A renormalized lower bound for the spin-1 XX chain

Each site n ∈ ℤ has a spin Sₙ of length 1 (ħ = 1), and

H = Σₙ [SˣₙSˣₙ₊₁ + SʸₙSʸₙ₊₁].

Bound the ground-state energy per site, e, by consistent marginals that a matrix-product tensor compresses.

Bounds are rounded outwards (lower ones down, upper ones up). Gaps come from the printed numbers.

Turning every second spin by π about y makes the summand −SˣₙSˣₙ₊₁ + SʸₙSʸₙ₊₁, and all below is in that frame. Take the matrix-product state with A(+) = [[−9, −7], [−7, 0]], A(0) = [[15, 0], [0, −8]] and A(−) = [[−9, 7], [7, 0]]. On the entries 11, 12, 22 of a symmetric M, its transfer map M → ΣAMAᵀ is [[387, 0, 98], [0, −22, 0], [98, 0, 64]], with leading eigenvalue 414.41. Contracting with the fixed point [[0.781, 0], [0, 0.219]] (shown rounded) on both sides gives ⟨SˣₙSˣₙ₊₁⟩ = 0.7874 and ⟨SʸₙSʸₙ₊₁⟩ = −0.3145, so e ≤ −1.1019. Bond dimension χ = 48 gives e ≤ −1.1161. The best product state found has −1.0000, which puts the correlation energy at about 0.1161. Gaps to −1.1161, in brackets below, are fractions of that.

Minimizing the energy over density matrices of a window whose left and right marginals agree gives e ≥ −1.415 on 2 sites (257%), −1.216 on 3 (86%), −1.173 on 4 (49%) and −1.152 on 5 (31%), the last in 1 s.

Beyond four sites, keep only ω = (1⊗W⊗1)ρ(1⊗W⊗1)ᵀ, of side 9χ², where W sends the inner spins to the product of their matrices: ++ → [[130, 63], [63, 49]], +0 → [[−135, 56], [−105, 0]], +− → [[32, −63], [63, −49]], 0+ → [[−135, −105], [56, 0]], 00 → [[225, 0], [0, 64]], 0− → [[−135, 105], [−56, 0]], −+ → [[32, 63], [−63, −49]], −0 → [[−135, −56], [105, 0]], −− → [[130, −63], [−63, 49]], and so on. If R and L multiply in one more spin's matrix on the right and on the left, the next length's ω′ ⪰ 0 has tr_right ω′ = (1⊗R)ω(1⊗R)ᵀ and tr_left ω′ = (L⊗1)ω(L⊗1)ᵀ. The state is also averaged over the rotation by π about z and the rotation by π about x, which the four-site ρ must respect. The true state meets all these conditions whatever the tensor, so each entry below is a lower bound on e. A column ends when it stalls, closes the gap or grows costly.

sites | side of ρ | the tensor above | a χ = 3 tensor with energy −1.1124
6 | 729 | −1.142 (22%), 0.2 s | −1.141 (21%), 1 s
8 | 6561 | −1.134 (15%), 0.2 s | −1.130 (12%), 2 s
12 | 3¹² | −1.130 (12%), 0.3 s | −1.1230 (5.9%), 6 s
16 | 3¹⁶ | −1.130 (12%), 0.5 s | −1.1211 (4.3%), 9 s
24 | 3²⁴ | −1.129 (11%), 0.9 s | −1.1202 (3.5%), 16 s

Compression leaves a gap of 0.0041 at best in this table, 8.8 times smaller than the 0.0359 of five full sites. A random χ = 2 tensor gives −1.148 (27%) on 12 sites. Altogether −1.1202 ≤ e ≤ −1.1161. The lower bound comes from the table's entry for 24 sites and χ = 3, and the upper from the state with χ = 48, by separate certificates that are not printed.

uncertified mean, in the turned frame | optimum on 24 sites, χ = 3 | a trial state of large χ
SˣₙSˣₙ₊₁ | 0.5698 | 0.6042
SʸₙSʸₙ₊₁ | −0.5503 | −0.5120